Replacing the long-range repulsion in a C₇H₇ radical with one triangle by a short-range lower bound

The molecule is C₇H₇, with the SMILES [CH2]C1=C(C=C)C1=C. Its seven carbons, numbered in that order, have one π orbital each, and the seven bonds are 1–2–3–4–5, 6–7, 2–6 and 3–6. The Hamiltonian is H = −t Σ hᵢⱼ + U Σ nᵢ↑nᵢ↓ + Σ Vᵢⱼ(nᵢ − 1)(nⱼ − 1), where hᵢⱼ = Σσ (c†ᵢσ cⱼσ + h.c.) hops along a bond. Here t = 2.4 eV and U = 11.13 eV. The geometry is idealized as flat, with bonds of 1.4 Å, regular rings, radial bonds from the rings and 120° angles in the chains; 6–3–4–5 is trans. The last sum has each pair of atoms once. At r Å apart, Vᵢⱼ is the Mataga–Nishimoto form U/(1 + Ur/14.4) rounded to 0.01 eV, which at the shortest distances gives 5.35 eV at 1.40 Å, 3.87 eV at 2.425 Å and 3.60 eV at 2.705 Å.

E₀ is the lowest energy of this finite Pariser–Parr–Pople model with seven π electrons. How much of the repulsion can a short-range model keep, while staying below it as an operator?

Bounds are rounded outwards (lower ones down, upper ones up), and the uniform repulsion W is rounded down. Errors come from the printed numbers.

Up to one-body terms the repulsion is ½Σᵢⱼ Vᵢⱼnᵢnⱼ, with Vᵢᵢ = U. Its rows are:
atom 1: 11.13, 5.35, 3.60, 2.81, 2.68, 3.60, 2.81
atom 2: 5.35, 11.13, 5.35, 3.60, 3.10, 5.35, 3.60
atom 3: 3.60, 5.35, 11.13, 5.35, 3.87, 5.35, 3.60
atom 4: 2.81, 3.60, 5.35, 11.13, 5.35, 3.60, 2.81
atom 5: 2.68, 3.10, 3.87, 5.35, 11.13, 2.81, 2.26
atom 6: 3.60, 5.35, 5.35, 3.60, 2.81, 11.13, 5.35
atom 7: 2.81, 3.60, 3.60, 2.81, 2.26, 5.35, 11.13

Put xᵢ = nᵢ − ρᵢ, with ρ = (1.04, 0.98, 0.96, 1.01, 0.99, 0.99, 1.03) rounded from the density of H's numerical ground state, so that Σxᵢ = 0; all eigenvalues below are on such neutral vectors. If V − W is positive semidefinite on them, dropping ½x·(V − W)x can only lower the energy. This is Onsager's argument, and it leaves the repulsion W and a one-body potential. The simpler model's ground state, tried in the full H, also gives an upper bound. A uniform on-site W can be as large as V's least eigenvalue, 4.804 eV, whose charge pattern is (0.16, −0.38, 0.67, −0.52, 0.20, −0.23, 0.11). With W = 4.8 eV, the dropped term's mean in H's numerical ground state is spread over V's eigenvectors as follows.

eigenvalue v | ⟨x²⟩ along it | ½(v − 4.8)⟨x²⟩
4.804 | 0.4923 | 0.001
4.888 | 0.4956 | 0.022
5.725 | 0.4379 | 0.203
7.429 | 0.3024 | 0.398
9.212 | 0.1312 | 0.289
11.236 | 0.0782 | 0.252

A small semidefinite program then chooses, for each of two ranges, a W that is positive semidefinite on neutral vectors and makes that mean nearly least, and V − W ⪰ 0 is checked exactly after rounding. The table has each entry where some W isn't 0.

atom or pair | V | W on-site | W up to one bond
1 | 11.13 | 6.13 | 8.16
2 | 11.13 | 4.30 | 6.84
3 | 11.13 | 5.33 | 6.37
4 | 11.13 | 3.64 | 7.58
5 | 11.13 | 7.24 | 7.35
6 | 11.13 | 4.12 | 6.20
7 | 11.13 | 6.55 | 8.18
1–2 | 5.35 | 0 | 1.86
2–3 | 5.35 | 0 | 0.99
2–6 | 5.35 | 0 | 0.83
3–4 | 5.35 | 0 | 1.23
3–6 | 5.35 | 0 | 0.94
4–5 | 5.35 | 0 | 2.02
6–7 | 5.35 | 0 | 1.47

Each interacting model's energy is certified by Cholesky factorization in every spin sector, in about 0.1 s. The best determinant found gives −10.419 eV, which is 1.577 eV above the last row's upper bound. Errors are measured from that bound, as shares of this correlation energy.

W | largest eigenvalue of V − W | dropped term's mean in H's state | Σ⟨nᵢ↑nᵢ↓⟩ in the simpler model | E₀ ≥ | E₀ ≤ | lower bound's error
none (Hartree) | 11.24 | 5.814 | 1.69 | −20.055 | −9.591 | 511%
uniform on-site | 6.44 | 1.165 | 1.13 | −13.319 | −11.804 | 84%
on-site | 6.08 | 0.834 | 1.07 | −12.938 | −11.867 | 60%
up to one bond | 2.08 | 0.198 | 1.00 | −12.203 | −11.987 | 13%
all of V | 0.00 | 0.000 | 0.97 | −11.997 | −11.996 | –

Cutting V off in the fluctuations x, while keeping the one-body potential, isn't safe. Taking U alone or U and the bonds' Vᵢⱼ as W leaves least eigenvalues of −6.33 and −7.03 eV in V − W, and gives energies of about −8.175 and −11.899 eV, both above E₀.